Weighted clusters for the spin-1/2 XXZ model on a modulated honeycomb lattice, J = (1, 0.6, 0.4), Δ = 0.5

Spins 1/2 sit on an infinite honeycomb lattice with a periodic pattern of couplings. Its 2D cell has four sites (A1 to A4), and A2(1,0) is A2 shifted by (1,0) cells. Each cell's six bonds form three symmetry classes:
class 1, J₁ = 1: A1–A2, A3–A4 (making dimers)
class 2, J₂ = 0.6: A1–A2(1,0), A3–A4(−1,0) (making dimers)
class 3, J₃ = 0.4: A1–A4(0,−1), A2–A3 (making dimers)
H = Σ J (SˣᵢSˣⱼ + SʸᵢSʸⱼ + Δ SᶻᵢSᶻⱼ) counts each bond once, with Δ = 0.5 and ħ = 1. Bound the ground-state energy per site, e.

Bounds are rounded outwards (lower ones down, upper ones up). Unless stated otherwise, gaps and percentages come from the printed numbers.

Let t₁, t₂, t₃ be the means of ⟨SˣSˣ + SʸSʸ⟩ over each class and z₁, z₂, z₃ those of ⟨SᶻSᶻ⟩ over each class. Then e = 0.5 t₁ + 0.3 t₂ + 0.2 t₃ + 0.25 z₁ + 0.15 z₂ + 0.1 z₃. One bond splits by its total Sᶻ, with levels −0.625, 0.375, 0.125 in class 1; −0.375, 0.225, 0.075 in class 2; −0.25, 0.15, 0.05 in class 3. Term by term, e ≥ −(1/2) × 0.625 − (1/2) × 0.375 − (1/2) × 0.25 = −0.6250.

Any state bounds e from above. These repeat a unit along the given cell vectors, perhaps with commuting or disjoint gates on top, so that interval arithmetic can evaluate them on the infinite lattice.
optimized unit | repeated by | e ≤
four unentangled spins | (1,0) (0,1) | −0.25 + 10⁻⁶
four spins with 6 commuting gates exp(−iθSᶻSᶻ), one a bond, in local axes | (1,0) (0,1) | −0.3309
one 16-site cluster | (4,0) (0,1) | −0.3348
one 16-site cluster joined by four 4-site gates | (4,0) (0,1) | −0.3394

For Anderson's cluster bound, spread one cell's total couplings, 2 for t₁, 1.2 for t₂, 0.8 for t₃, 1 for z₁, 0.6 for z₂ and 0.4 for z₃, over the matching terms in a cluster, to make an operator W. Averaged over its symmetry copies, ⟨W⟩ = 4e in the ground state, so e ≥ λ/4 for its lowest eigenvalue λ. The weights can be tuned, and other terms added with weights that cancel over equivalent places, since neither changes that average. These are six of 50 clusters tried with tuned weights, each the best trade-off of bound and simplicity in its size range, except V, picked as a weaker contrast:
I, a class-2 bond with its four neighbours: A1, A2(1,0), A2, A1(1,0), A3(1,0), A4(0,−1)
II, A1 with its three neighbours and four further sites: A1, A4(0,−1), A2, A2(1,0), A3(0,−1), A3(1,−1), A1(−1,0), A1(1,0)
III, A1 with its three neighbours and six further sites: A1, A4(0,−1), A2, A2(1,0), A3(0,−1), A3(1,−1), A1(−1,0), A1(1,0), A3, A4(1,−1)
IV, A1 with its three neighbours and eight further sites: A1, A4(0,−1), A2, A2(1,0), A3(0,−1), A3(1,−1), A1(−1,0), A1(1,0), A3, A3(1,0), A4(−1,−1), A4(1,−1)
V, a class-3 bond with its four neighbours and six further sites: A1, A4(0,−1), A2, A3(0,−1), A2(1,0), A3(1,−1), A3, A2(0,−1), A3(1,0), A2(1,−1), A4, A1(0,−1)
VI, a class-3 bond with its four neighbours and eight further sites: A1, A4(0,−1), A2, A3(0,−1), A2(1,0), A3(1,−1), A1(−1,0), A4(−1,−1), A1(1,0), A4(1,−1), A3, A2(0,−1), A3(1,0), A2(1,−1)

The table has certified lower bounds on e, with the number of free weights in brackets. The gap is from a row's best bound to the best trial state's energy, relative to that energy's magnitude, 0.3394.
cluster | sites | bonds by class | equal weights | tuned weights | added pair terms | added four-site terms | gap | seconds
I | 6 | 2+1+2 | −0.3764 | none free | none free | none free | 11% | 0.1
II | 8 | 3+3+1 | −0.3863 | −0.3661 (8) | −0.3621 (28) | not run | 6.7% | 0.6
III | 10 | 4+3+3 | −0.3771 | −0.3597 (14) | −0.3550 (52) | not run | 4.6% | 2
IV | 12 | 4+4+5 | −0.3783 | −0.3574 (20) | −0.3527 (88) | not run | 3.9% | 23
V | 12 | 4+4+5 | −0.4027 | −0.3740 (8) | −0.3645 (30) | not run | 7.4% | 3
VI | 14 | 4+4+7 | −0.3725 | −0.3563 (12) | −0.3519 (50) | not run | 3.7% | 38
On VI, tuned weights close 49% of the gap from −0.3725 and added pair terms 13%. The 10 sites of III beat the 12 of V by 0.0095.

Number the sites of VI from 1 to 14. Each row's terms share its weight evenly.
for | terms | equal weight | mean in a ground state of that W | tuned weight
t₁ | 1–3, 2–4 | 1 | −0.397 | 1.65
t₁ | 5–9, 6–10 | 1 | −0.454 | 0.35
t₂ | 1–5, 2–6 | 0.6 | −0.161 | 0.83
t₂ | 3–7, 4–8 | 0.6 | −0.262 | 0.37
t₃ | 1–2 | 4/35 | −0.152 | 0.55
t₃ | 3–11, 4–12 | 8/35 | −0.182 | 0.15
t₃ | 5–13, 6–14 | 8/35 | −0.149 | 0.07
t₃ | 7–8 | 4/35 | −0.331 | −0.05
t₃ | 9–10 | 4/35 | −0.096 | 0.08
z₁ | 1–3, 2–4 | 0.5 | −0.168 | 0.6
z₁ | 5–9, 6–10 | 0.5 | −0.210 | 0.4
z₂ | 1–5, 2–6 | 0.3 | −0.042 | 0.36
z₂ | 3–7, 4–8 | 0.3 | −0.085 | 0.24
z₃ | 1–2 | 2/35 | −0.029 | 0.1
z₃ | 3–11, 4–12 | 4/35 | −0.027 | 0.21
z₃ | 5–13, 6–14 | 4/35 | −0.025 | 0.09
z₃ | 7–8 | 2/35 | −0.116 | 0.01
z₃ | 9–10 | 2/35 | −0.018 | −0.01
Equal weights let t₃ be −0.331 on 7–8 but −0.096 on the equivalent 9–10. Tuning gives these two terms the weights −0.050 and 0.080, and both means become −0.166 in a mixture of the tuned W's lowest states. For total Sᶻ = 0, 1, 2, 3, 4, W's lowest levels are −1.4253, −1.4235, −1.4173, −1.4035, −1.2279, and no other sector goes below the least of them. With these rounded weights, interval Cholesky factorization proves W ≥ −1.4253, so e ≥ −0.3564. The table's −0.3563 comes from a separate certificate, with the weights tuned to seven decimals.

That optimum still tells apart operators that the lattice makes equivalent. Added terms equalize the sets (a), (b) and (c) in turn, each the best of up to four tried, using five of the 38 further free weights.
set | added terms | mean just before its turn | weight
(a) | SˣSˣ + SʸSʸ on 1–6, 2–5 | 0.117 | −0.133
(a) | SˣSˣ + SʸSʸ on 1–13, 2–14 | 0.131 | 0.043
(a) | SˣSˣ + SʸSʸ on 3–8, 4–7 | 0.129 | −0.03
(a) | SˣSˣ + SʸSʸ on 7–11, 8–12 | 0.221 | 0.12
(b) | SˣSˣ + SʸSʸ on 1–14, 2–13 | −0.134 | 0.041
(b) | SˣSˣ + SʸSʸ on 7–12, 8–11 | −0.320 | −0.041
(c) | SˣSˣ + SʸSʸ on 11–12 | −0.399 | −0.008
(c) | SˣSˣ + SʸSʸ on 13–14 | −0.233 | 0.008
The 18 earlier weights are now 1.588, 0.412, 0.743, 0.457, 0.397, 0.361, 0.057, −0.039, 0.024, 0.737, 0.263, 0.407, 0.193, 0.215, 0.041, 0.117, −0.011, 0.038. With this rounding, W ≥ −1.4137, so e ≥ −0.3535, a gain of 0.0029. With unrounded weights, the three steps bring 64%, 26% and 10% of the gain. The table's −0.3519 comes from a separate certificate, with all 50 free weights tuned to seven decimals.

The best lower bound is the table's entry for VI with added pair terms, whose certificate isn't printed. So −0.3519 ≤ e ≤ −0.3394, which is 0.0894 to 0.1019 below the unentangled state's −0.25. Quantum Monte Carlo on 960 sites at temperature 1/40 gives an uncertified −0.3430 ± 0.0001, 71% of the way from the lower bound to the upper.
uncertified mean | optimum of cluster VI | best trial state | difference × coefficient in e
t₁ | −0.4108 | −0.4058 | 0.0025
t₂ | −0.2008 | −0.1823 | 0.0056
t₃ | −0.1531 | −0.1465 | 0.0013
z₁ | −0.1767 | −0.1712 | 0.0014
z₂ | −0.0551 | −0.0463 | 0.0013
z₃ | −0.0317 | −0.0287 | 0.0003
The last column adds up to 0.0124, which differs from cluster VI's gap of 0.0125 owing to rounding.

Retuning cluster IV, without added terms, at other values of Δ gives these bounds, beside some of its uncertified means:
Δ | e ≥ | z₁ | z₂ | z₃
−0.1 | −0.2992 | −0.12 | −0.05 | −0.03
0.1 | −0.3166 | −0.14 | −0.05 | −0.03
0.3 | −0.3360 | −0.16 | −0.05 | −0.03
0.7 | −0.3806 | −0.19 | −0.07 | −0.04
0.9 | −0.4061 | −0.20 | −0.08 | −0.05
1.3 | −0.4647 | −0.22 | −0.11 | −0.09
Used as a trial state at another Δ, the original ground state has energy e + (0.5 z₁ + 0.3 z₂ + 0.2 z₃)(Δ − 0.5), which can't be below that row's bound. Since e ≤ −0.3394, Δ = 1.3 gives 0.5 z₁ + 0.3 z₂ + 0.2 z₃ ≥ (−0.4647 + 0.3394)/0.8 ≥ −0.157 and Δ = −0.1 gives 0.5 z₁ + 0.3 z₂ + 0.2 z₃ ≤ (−0.2992 + 0.3394)/(−0.6) ≤ −0.067.